Density-matrix conditions for an eight-site piece of the triangular lattice in the Hubbard model

The sites, with one orbital each, lie on a triangular grid:

 1   2   3   4
   5       6   7   8

The 10 nearest-neighbour bonds are 1–2–3–4, 6–7–8, 1–5, 2–5, 3–6, 4–6 and 4–7. The Hamiltonian is H = −t Σ hᵢⱼ + U Σ nᵢ↑nᵢ↓, where hᵢⱼ = Σσ (c†ᵢσ cⱼσ + h.c.) hops along a bond. Here t = 1 and U = 2, so energies are in units of t.

We bound E₀, the lowest energy of this finite lattice model with six electrons and any spin, by minimizing ⟨H⟩ under conditions that every two-electron density matrix obeys. The dual solutions are verified in interval arithmetic.

Bounds are rounded outwards (lower ones down, upper ones up). Gaps, gains and their percentages come from the printed numbers, and those marked ≤ are rounded up.

The one-electron levels are −2.763, −2.035, −0.749, 0.280, 1 (twice), 1.282 and 1.985, so six free electrons close a shell below a gap of 1.029. The best determinant found, which breaks spin symmetry with |n↑ − n↓| up to 0.33, gives E₀ ≤ −8.7879 and a Lanczos vector of spin 0 over 3136 determinants gives E₀ ≤ −9.2151, a correlation energy of 0.4272.

Averaged over spin rotations and the four permutations of the sites that preserve H, the one- and two-electron density matrices have 505 distinct entries, which fix ⟨H⟩ and are tied by ⟨Σnᵢ⟩ = 6 and ⟨c†c(Σnᵢ − 6)⟩ = 0. Condition D asks for ⟨A†A⟩ ≥ 0 for every combination A of products cc, which gives blocks of 36 singlet and 28 triplet pairs. Alone, it lets all 15 electron pairs take the ground state of two electrons with the one-body terms divided by 5. That energy is at least −0.9927 for a singlet and −0.9597 for a triplet, so E₀ ≥ 15×(−0.9927) = −14.8905. This puts 5.09 electrons in one orbital.

Q does the same for c†c†, and G for c†c less a constant, with 64 charge and 64 spin operators. T1 and T2 ask for ⟨A†A + AA†⟩ ≥ 0 with A made of ccc or of c†cc, in which three-electron terms cancel; T2 has 512 spin-½ and 224 spin-3/2 operators. Symmetry splits the blocks further.

conditions | largest block | seconds | E₀ ≥ | gap/correlation energy
DQ | 23 | 0.1 | −9.852 | 149%
DG | 38 | 0.2 | −9.2917 | 18%
DQG | 38 | 0.3 | −9.2628 | 11%
DQG + T1 | 82 | 0.8 | −9.2408 | 6.0%
DQG + T2 terms within a bond | 42 | 0.5 | −9.2616 | 11%
DQG + T2 terms on any two sites | 102 | 0.6 | −9.2454 | 7.1%
DQG + T1 + T2 | 252 | 8.6 | −9.2194 | 1.0%

The optima found violate the missing conditions by these lowest eigenvalues, for A with a unit vector of coefficients over distinct products of spin orbitals.

optimum | Q (singlet, triplet) | G (charge, spin) | T1 (spin ½, 3/2) | T2 (spin ½, 3/2)
D | −1.9, −1.9 | −3.6, −10 | −2.0, −2.0 | −10, −10
DQ | imposed | −0.10, −0.16 | −0.050, −0.022 | −0.20, −0.17
DG | −0.022, ≥ 0 | imposed | −0.023, −0.0043 | −0.034, −0.0089
DQG | imposed | imposed | −0.0082, −0.0028 | −0.012, −0.0057
DQG + T1 | imposed | imposed | imposed | −0.0066, −0.0040

A most violated T2 operator at the DQG optimum has 2%, 54% and 44% of its weight on one, two and three sites. Of the 0.0434 that T1 and T2 gain together, T1 alone brings 51% and T2 within bonds 3%. Taking one block out of DQG lowers its unrounded bound by 0.169 for G's spin block, 0.064 for D's singlets, 0.029 for Q's singlets, 0.011 for G's charge block and 0.004 for D's triplets, and by under 0.001 for Q's triplets. Some of the uncertified optimal moments compare with the symmetry-averaged trial state's as follows.

moment | DQ | DQG | all five | trial state
⟨n₁⟩ | 0.699 | 0.685 | 0.682 | 0.682
⟨n₂⟩ | 0.732 | 0.723 | 0.716 | 0.715
⟨n₃⟩ | 0.806 | 0.811 | 0.810 | 0.810
⟨n₄⟩ | 0.657 | 0.637 | 0.635 | 0.635
⟨n₇⟩ | 0.900 | 0.910 | 0.919 | 0.921
⟨n₁↑n₁↓⟩ | 0.026 | 0.071 | 0.073 | 0.073
⟨n₂↑n₂↓⟩ | 0.033 | 0.085 | 0.090 | 0.090
⟨n₃↑n₃↓⟩ | 0.055 | 0.099 | 0.108 | 0.109
⟨n₄↑n₄↓⟩ | 0.019 | 0.064 | 0.068 | 0.069
⟨n₇↑n₇↓⟩ | 0.086 | 0.137 | 0.148 | 0.150
⟨h₁₂⟩ | 1.158 | 1.179 | 1.189 | 1.191
⟨h₁₅⟩ | 1.310 | 1.313 | 1.315 | 1.316
⟨h₂₃⟩ | 0.699 | 0.716 | 0.699 | 0.695
⟨h₃₄⟩ | 1.021 | 1.027 | 1.041 | 1.044
⟨h₄₆⟩ | 1.226 | 1.234 | 1.240 | 1.240
⟨S₁·S₂⟩ | −0.267 | −0.166 | −0.165 | −0.165
⟨S₁·S₅⟩ | −0.360 | −0.217 | −0.214 | −0.214
⟨S₂·S₃⟩ | −0.102 | −0.066 | −0.057 | −0.056
⟨S₃·S₄⟩ | −0.207 | −0.136 | −0.133 | −0.133
natural occupation 2 | 1.956 | 1.963 | 1.962 | 1.963
natural occupation 3 | 1.873 | 1.850 | 1.878 | 1.884
natural occupation 4 | 0.044 | 0.119 | 0.111 | 0.108
natural occupation 5 | 0.044 | 0.029 | 0.024 | 0.023

As the electron number N varies, the first three rungs give these lower bounds.

N | best determinant | trial spin | E₀ ≤ | DQ | DG | DQG | last gap/correlation energy
2 | −5.17048 | 0 | −5.24885 | −5.24886 | −5.24886 | −5.24886 | ≤0.02%
3 | −7.0498 | 1/2 | −7.1421 | −7.211 | −7.1517 | −7.1459 | 4.1%
4 | −8.4829 | 0 | −8.6872 | −8.913 | −8.6978 | −8.6929 | 2.8%
5 | −8.946 | 1/2 | −9.181 | −9.603 | −9.230 | −9.216 | 15%
6 | −8.7879 | 0 | −9.2151 | −9.852 | −9.2917 | −9.2628 | 11%
7 | −7.777 | 1/2 | −8.197 | −9.099 | −8.402 | −8.354 | 37%
8 | −6.348 | 0 | −6.927 | −7.850 | −7.115 | −7.027 | 17%